Is the ground state in a magnetic field rotationally symmetric?

(a) A particle in the plane has H = −∇² − BL + B²r²/4 + v, with L its angular momentum, B = 3 and v = r⁴/4 + 16/r². Let E(m) be its lowest energy with L = m. Without a field the ground state has m = 0. Prove or refute that it still has.
(b) As in (a), with v = 2r⁴ + 16/r².

Bounds are rounded outwards (lower ones down, upper ones up). Differences and percentages come from the rounded numbers as printed.

(a) For ψ = rᵐe^(imθ)f(r) with m ≥ 0, f is a radial function in 2m + 2 dimensions with V = v + B²r²/4 − mB, and E(−m) = E(m) + 2mB.

For m = 4, V = r⁴/4 + 9r²/4 − 12 + 16/r². Take f = φ = r² e^(−r²), so that f′/φ = 2/r − 2r. Averaging over the normalized φ², ⟨rⁿ⁺²⟩/⟨rⁿ⟩ = (n + 14)/4, so ⟨1/r²⟩ = 1/3, ⟨r²⟩ = 7/2 and ⟨r⁴⟩ = 14. Then
  kinetic = ⟨4r² − 8 + 4/r²⟩ = 14 − 8 + 4/3 = 22/3
  potential = ⟨r⁴/4 + 9r²/4 − 12 + 16/r²⟩ = 7/2 + 63/8 − 12 + 16/3 = 113/24
and E(4) ≤ 22/3 + 113/24 = 289/24 < 12.05.

For m = 0, V = r⁴/4 + 9r²/4 + 16/r². For real W(r), integrating ‖ψ′ + Wψ‖² by parts gives H = A†A + U, with A = d/dr + W and U = V + div W − W², where div W = W′ + W/r (it is enough to treat ψ that vanish near r = 0). As A†A ≥ 0, E(0) ≥ inf U, and a number lies under U if the difference can be written with no negative term. With W = ar², U = (1/4 − a²)r⁴ + 9r²/4 + 3ar + 16/r², and inf U is largest near a = 0.426. For W = r²/2,
  div W = 3r/2 and W² = r⁴/4
  U = 9r²/4 + 3r/2 + 16/r²
  r²(U − 27/2) = 9r⁴/4 + 3r³/2 − 27r²/2 + 16 = (r − 3/2)²(9r²/4 + 33r/4 + 99/16) + 133/64 ≥ 0
so E(0) ≥ 27/2 = 13.5.

So the claim is false. Uncertified, the levels for m = 0 to 5 are 17.477, 14.948, 13.295, 12.357, 11.964 and 11.978. The proved E(0) − E(4) ≥ 13.5 − 12.05 = 1.45 is 26% of the numerical difference.

(b) For m = 2, V = 2r⁴ + 9r²/4 − 6 + 16/r². Take f = φ = r⁴ e^(−2r²), so that f′/φ = 4/r − 4r. Averaging over the normalized φ², ⟨rⁿ⁺²⟩/⟨rⁿ⟩ = (n + 14)/8, so ⟨1/r²⟩ = 2/3, ⟨r²⟩ = 7/4 and ⟨r⁴⟩ = 7/2. Then
  kinetic = ⟨16r² − 32 + 16/r²⟩ = 28 − 32 + 32/3 = 20/3
  potential = ⟨2r⁴ + 9r²/4 − 6 + 16/r²⟩ = 7 + 63/16 − 6 + 32/3 = 749/48
and E(2) ≤ 20/3 + 749/48 = 1069/48 < 22.28.

For m = 0, V = 2r⁴ + 9r²/4 + 16/r². With W = br + a, U = 2r⁴ + (9/4 − b²)r² − 2abr + 2b − a² + a/r + 16/r², and inf U is largest near a = −7.08 and b = 6.22. For W = 19r/3 − 22/3,
  div W = 38/3 − 22/(3r) and W² = 361r²/9 − 836r/9 + 484/9
  U = 2r⁴ − 1363r²/36 + 836r/9 − 370/9 − 22/(3r) + 16/r²
  r²(U − 49/2) = 2r⁶ − 1363r⁴/36 + 836r³/9 − 1181r²/18 − 22r/3 + 16 = (r − 1)²[(r − 11/6)²(2r² + 34r/3 + 71/36) + (r − 205/72)² + 889/1728] + (4/3)(r − 3/4)² ≥ 0
so E(0) ≥ 49/2 = 24.5.

So the claim is false. Uncertified, the levels for m = 0 to 4 are 25.289, 23.039, 22.191, 22.514 and 23.758. The proved E(0) − E(2) ≥ 24.5 − 22.28 = 2.22 is 72% of the numerical difference.